Density-matrix bounds for AlCl₂⁻ as Cl1–Al–Cl2 bends, (6e, 6o)

The model geometry is C2v, with these bond lengths in Å: each Al–Cl 2.27. Angle: Cl1–Al–Cl2 99°. From there the angle Cl1–Al–Cl2 is set to θ = 75°, 90°, 105°, 120°, 135°, 150°, 165° and 180°. At each point H is the Coulomb Hamiltonian of 6 electrons in the 6 natural orbitals of a ¹A₁ CASSCF/cc-pVDZ solution, with 21 inner orbitals (10 a₁, 2 a₂, 2 b₁, 7 b₂) kept full. This finite model is defined by its integrals in double precision, and its lower bounds say nothing about the continuum.

Orbitals at 105° (C2v labels; main atomic weights; outer means beyond the valence shells):
1 (b₁): π(Al–Cl); Cl 3p 94%
2 (b₂): σ(Al–Cl); Cl 3p 86%, Al 3p 12%
3 (a₁): on Al; Al 3s 71%, Al 3p 24%
4 (b₁): Al 3pπ
5 (b₂): on Al; Al 3p 71%, Cl 3p 8%, non-valence 16%
6 (a₁): partly outer

E(θ) is H's lowest singlet eigenvalue, in millihartree (mEh) from −1161.091 hartree. The correlation energy will mean its depth below the restricted Hartree–Fock solution of H that is reached from Φ, the closed-shell determinant of these orbitals with most weight in that state. How do the lower bounds hold up along this path, and do MP2 or coupled cluster fall below them?

Energy bounds are rounded outwards (lower ones down, upper ones up), and MP2, CCSD and CCSD(T) energies towards E. The bounds' gaps, and the percentages that follow, come from the printed numbers.

⟨H⟩ is linear in the one- and two-electron density matrices (the moments), so its minimum under conditions that every state obeys is a lower bound, here certified in interval arithmetic. The minimizing moments are called the optimum. With annihilators a, occupations n = a†a and their total N, ⟨B†B⟩ ≥ 0 for any linear combination B of monomials aa (D), a†a† (Q) or a†a (G). For aaa (T1) or a†aa (T2), the three-electron terms cancel in ⟨B†B + BB†⟩ ≥ 0. The moments are spin-invariant, and obey the sum rules ⟨X(N − 6)⟩ = ⟨XS_z⟩ = 0 for X = 1 or a†a.

Full CI gives the trial state Ψ (¹A₁), which is numerically exact, so the gaps below are the lower bounds' own slack.
θ | natural occupations | weight of Φ | correlation energy | E ≤
75° | 2.00 2.00 1.89 0.06 0.03 0.01 | 0.94 | 32.3 | −4.958
90° | 2.00 2.00 1.89 0.07 0.03 0.01 | 0.94 | 32.3 | −31.039
105° | 2.00 2.00 1.89 0.08 0.03 0.01 | 0.94 | 32.5 | −32.774
120° | 2.00 2.00 1.88 0.09 0.02 0.01 | 0.94 | 33.1 | −23.546
135° | 2.00 2.00 1.87 0.10 0.02 0.02 | 0.93 | 34.3 | −8.658
150° | 2.00 2.00 1.84 0.11 0.04 0.01 | 0.92 | 36.6 | 6.844
165° | 2.00 2.00 1.80 0.11 0.08 0.01 | 0.90 | 40.3 | 17.066
180° | 2.00 2.00 1.78 0.11 0.11 0.01 | 0.89 | 42.5 | 20.050

Lower bounds, with each gap as a share of the correlation energy:
θ | DQ | DQG | DQG+T1 | DQG+T1+T2
75° | −16.38 (35%) | −5.175 (0.67%) | −5.078 (0.37%) | −4.962 (0.012%)
90° | −42.40 (35%) | −31.239 (0.62%) | −31.150 (0.34%) | −31.043 (0.012%)
105° | −44.90 (37%) | −33.010 (0.73%) | −32.901 (0.39%) | −32.778 (0.012%)
120° | −37.16 (41%) | −23.872 (0.98%) | −23.708 (0.49%) | −23.551 (0.015%)
135° | −24.13 (45%) | −9.175 (1.5%) | −8.871 (0.62%) | −8.664 (0.017%)
150° | −9.39 (44%) | 6.043 (2.2%) | 6.572 (0.74%) | 6.837 (0.019%)
165° | 2.16 (37%) | 16.248 (2.0%) | 16.778 (0.71%) | 17.060 (0.015%)
180° | 6.84 (31%) | 19.571 (1.1%) | 19.872 (0.42%) | 20.046 (0.0094%)
mean seconds | 0.02 | 0.03 | 0.06 | 0.2

Next is the DQG optimum, uncertified. An eigenvalue is the least value of a condition's mean square over B with coefficients of norm 1 (– if above −10⁻⁵).
θ | DQG gap | largest difference from Ψ's occupations | T1 eigenvalue | T2 eigenvalue | gap closed by T1
75° | 0.217 | 0.0004 | −0.00023 | −0.00047 | 45%
90° | 0.200 | 0.0004 | −0.00022 | −0.00047 | 45%
105° | 0.236 | 0.0005 | −0.00023 | −0.00058 | 46%
120° | 0.326 | 0.0006 | −0.00036 | −0.00079 | 50%
135° | 0.517 | 0.0009 | −0.00065 | −0.0012 | 59%
150° | 0.801 | 0.0016 | −0.0013 | −0.0019 | 66%
165° | 0.818 | 0.0017 | −0.0016 | −0.0023 | 65%
180° | 0.479 | 0.0022 | −0.0020 | −0.0034 | 63%

At 105°, Ψ has the leading weights |222000⟩ 0.942, |220200⟩ 0.038, |220020⟩ 0.013 (digits are occupations of that point's natural orbitals, in order). The DQG optimum violates T1, for example on orbitals 2 [σ(Al–Cl)] and 3, 5 [on Al]. Take B₁ = a₃↓a₃↑a₂↑ and B₂ = a₅↓a₅↑a₂↑ (braces are anticommutators).
rounded mean of | Ψ | DQG
{B₁†, B₁} = n₂↑n₃↑n₃↓ + (1−n₂↑)(1−n₃↑)(1−n₃↓) = 1 − n₂↑ − n₃↑ − n₃↓ + n₂↑n₃↑ + n₂↑n₃↓ + n₃↑n₃↓ | 0.94212 | 0.94240
{B₂†, B₂} = n₂↑n₅↑n₅↓ + (1−n₂↑)(1−n₅↑)(1−n₅↓) | 0.01252 | 0.01235
{B₁†, B₂} = [n₂↑ + (1−n₂↑)]a†₃↑a†₃↓a₅↓a₅↑ = a†₃↑a†₃↓a₅↓a₅↑ | −0.10854 | −0.10875
In the last column the cross term's size exceeds the Cauchy–Schwarz limit √(0.94240×0.01235) = 0.10788. For B = B₁ + 9B₂, ⟨B†B + BB†⟩ = 0.94240 + 81×0.01235 − 18×0.10875 = −0.01475, against 0.00252 in Ψ. Alone, this 2×2 block gives E ≥ −32.977, closing 14% of the gap.

That optimum also violates T2, for example on orbitals 2 [σ(Al–Cl)] and 3, 5 [on Al]. Take B₁ = a†₅↓a₃↑a₂↑ and B₂ = a†₃↓a₅↑a₂↑.
rounded mean of | Ψ | DQG
{B₁†, B₁} = n₂↑n₃↑(1−n₅↓) + (1−n₂↑)(1−n₃↑)n₅↓ = n₅↓ + n₂↑n₃↑ − n₂↑n₅↓ − n₃↑n₅↓ | 0.94223 | 0.94256
{B₂†, B₂} = n₂↑(1−n₃↓)n₅↑ + (1−n₂↑)n₃↓(1−n₅↑) | 0.01252 | 0.01226
{B₁†, B₂} = −[n₂↑ + (1−n₂↑)]a†₃↑a†₃↓a₅↓a₅↑ = −a†₃↑a†₃↓a₅↓a₅↑ | 0.10854 | 0.10875
In the last column the cross term's size exceeds the Cauchy–Schwarz limit √(0.94256×0.01226) = 0.10750. For B = B₁ − 8B₂, ⟨B†B + BB†⟩ = 0.94256 + 64×0.01226 − 16×0.10875 = −0.01280, against 0.00687 in Ψ. Alone, this 2×2 block gives E ≥ −32.980, closing 13% of the gap.

At 165°, where the DQG gap is largest in mEh, Ψ has the leading weights |222000⟩ 0.900, |220200⟩ 0.054, |220020⟩ 0.041. The DQG optimum violates T2, for example on orbitals 2 [σ(Al–Cl)], 4 [Al 3pπ] and 6 [σ*(Al–Cl)]. Take B₁ = a†₆↓a₄↓a₂↑ and B₂ = a†₄↑a₆↑a₂↑.
rounded mean of | Ψ | DQG
{B₁†, B₁} = n₂↑n₄↓(1−n₆↓) + (1−n₂↑)(1−n₄↓)n₆↓ = n₆↓ + n₂↑n₄↓ − n₂↑n₆↓ − n₄↓n₆↓ | 0.0556 | 0.0561
{B₂†, B₂} = n₂↑(1−n₄↑)n₆↑ + (1−n₂↑)n₄↑(1−n₆↑) | 0.0023 | 0.0012
{B₁†, B₂} = [n₂↑ + (1−n₂↑)]a†₄↑a†₄↓a₆↓a₆↑ = a†₄↑a†₄↓a₆↓a₆↑ | 0.0110 | 0.0112
In the last column the cross term's size exceeds the Cauchy–Schwarz limit √(0.0561×0.0012) = 0.0082. For B = B₁ − 4B₂, ⟨B†B + BB†⟩ = 0.0561 + 16×0.0012 − 8×0.0112 = −0.0143, against 0.0044 in Ψ. Alone, this 2×2 block gives E ≥ 16.518, closing 33% of the gap.

That optimum also violates T1, for example on orbitals 2 [σ(Al–Cl)], 3 [Al 3s] and 6 [σ*(Al–Cl)]. Take B₁ = a₃↓a₃↑a₂↑ and B₂ = a₆↓a₆↑a₂↑.
rounded mean of | Ψ | DQG
{B₁†, B₁} = n₂↑n₃↑n₃↓ + (1−n₂↑)(1−n₃↑)(1−n₃↓) = 1 − n₂↑ − n₃↑ − n₃↓ + n₂↑n₃↑ + n₂↑n₃↓ + n₃↑n₃↓ | 0.9011 | 0.9028
{B₂†, B₂} = n₂↑n₆↑n₆↓ + (1−n₂↑)(1−n₆↑)(1−n₆↓) | 0.0022 | 0.0017
{B₁†, B₂} = [n₂↑ + (1−n₂↑)]a†₃↑a†₃↓a₆↓a₆↑ = a†₃↑a†₃↓a₆↓a₆↑ | −0.0445 | −0.0454
In the last column the cross term's size exceeds the Cauchy–Schwarz limit √(0.9028×0.0017) = 0.0392. For B = B₁ + 16B₂, ⟨B†B + BB†⟩ = 0.9028 + 256×0.0017 − 32×0.0454 = −0.1148, against 0.0403 in Ψ. Alone, this 2×2 block gives E ≥ 16.333, closing 10% of the gap.

At 180°, Ψ has the leading weights |222000⟩ 0.888, |220200⟩ 0.054, |220020⟩ 0.053. The DQG optimum violates T1, for example on orbitals 3 [Al 3s], 4, 5 [Al 3pπ] and 6 [σ*(Al–Cl)]. Take B₁ = a₆↓a₆↑a₄↑, B₂ = a₅↓a₅↑a₄↑ and B₃ = a₄↑a₃↓a₃↑.
rounded mean of | Ψ | DQG
{B₁†, B₁} = n₄↑n₆↑n₆↓ + (1−n₄↑)(1−n₆↑)(1−n₆↓) = 1 − n₄↑ − n₆↑ − n₆↓ + n₄↑n₆↑ + n₄↑n₆↓ + n₆↑n₆↓ | 0.9419 | 0.9444
{B₂†, B₂} = n₄↑n₅↑n₅↓ + (1−n₄↑)(1−n₅↑)(1−n₅↓) | 0.8910 | 0.8916
{B₃†, B₃} = n₃↑n₃↓n₄↑ + (1−n₃↑)(1−n₃↓)(1−n₄↑) | 0.0549 | 0.0532
{B₁†, B₂} = [n₄↑ + (1−n₄↑)]a†₆↑a†₆↓a₅↓a₅↑ = a†₆↑a†₆↓a₅↓a₅↑ | 0.0095 | 0.0098
{B₁†, B₃} = [n₄↑ + (1−n₄↑)]a†₆↑a†₆↓a₃↓a₃↑ = a†₆↑a†₆↓a₃↓a₃↑ | −0.0382 | −0.0396
{B₂†, B₃} = [n₄↑ + (1−n₄↑)]a†₅↑a†₅↓a₃↓a₃↑ = a†₅↑a†₅↓a₃↓a₃↑ | −0.2176 | −0.2180
For B = B₁ + 4B₂ + 16B₃, the last column gives ⟨B†B + BB†⟩ = 0.9444 + 16×0.8916 + 256×0.0532 + 8×0.0098 − 32×0.0396 − 128×0.2180 = −0.2636, against 0.2531 in Ψ. Alone, this 3×3 block, the better of two tried, gives E ≥ 19.724, closing 32% of the gap.

MP2, CCSD (iterated from the CISD amplitudes) and CCSD(T) are floating-point values for the same H, on the restricted Hartree–Fock solution that Φ relaxes to.
θ | HOMO–LUMO gap (hartree) | MP2 | CCSD | CCSD(T)
75° | 0.44 | 8.5 | −4.925 | −4.955
90° | 0.43 | −17.5 | −31.004 | −31.035
105° | 0.42 | −19.0 | −32.733 | −32.768
120° | 0.41 | −9.3 | −23.493 | −23.538
135° | 0.39 | 6.5 | −8.588 | −8.645
150° | 0.37 | 23.8 | 6.934 | 6.862
165° | 0.36 | 37.1 | 17.156 | 17.086
180° | 0.35 | 42.0 | 20.126 | 20.068
All the values shown lie above the upper bounds, and so above E.

One point's lower bound and another's upper bound enclose E(180°) − E(105°), which the trial energies put at 52.824.
conditions | at least | at most | width over that
DQG | 19.571 − (−32.774) = 52.345 | 20.050 − (−33.010) = 53.06 | 1.4%
DQG+T1 | 19.872 − (−32.774) = 52.646 | 20.050 − (−32.901) = 52.951 | 0.58%
DQG+T1+T2 | 20.046 − (−32.774) = 52.82 | 20.050 − (−32.778) = 52.828 | 0.015%
DQG proves that 105° is the lowest of these points in this orbital space, whereas DQ cannot rule out 90° or 120°.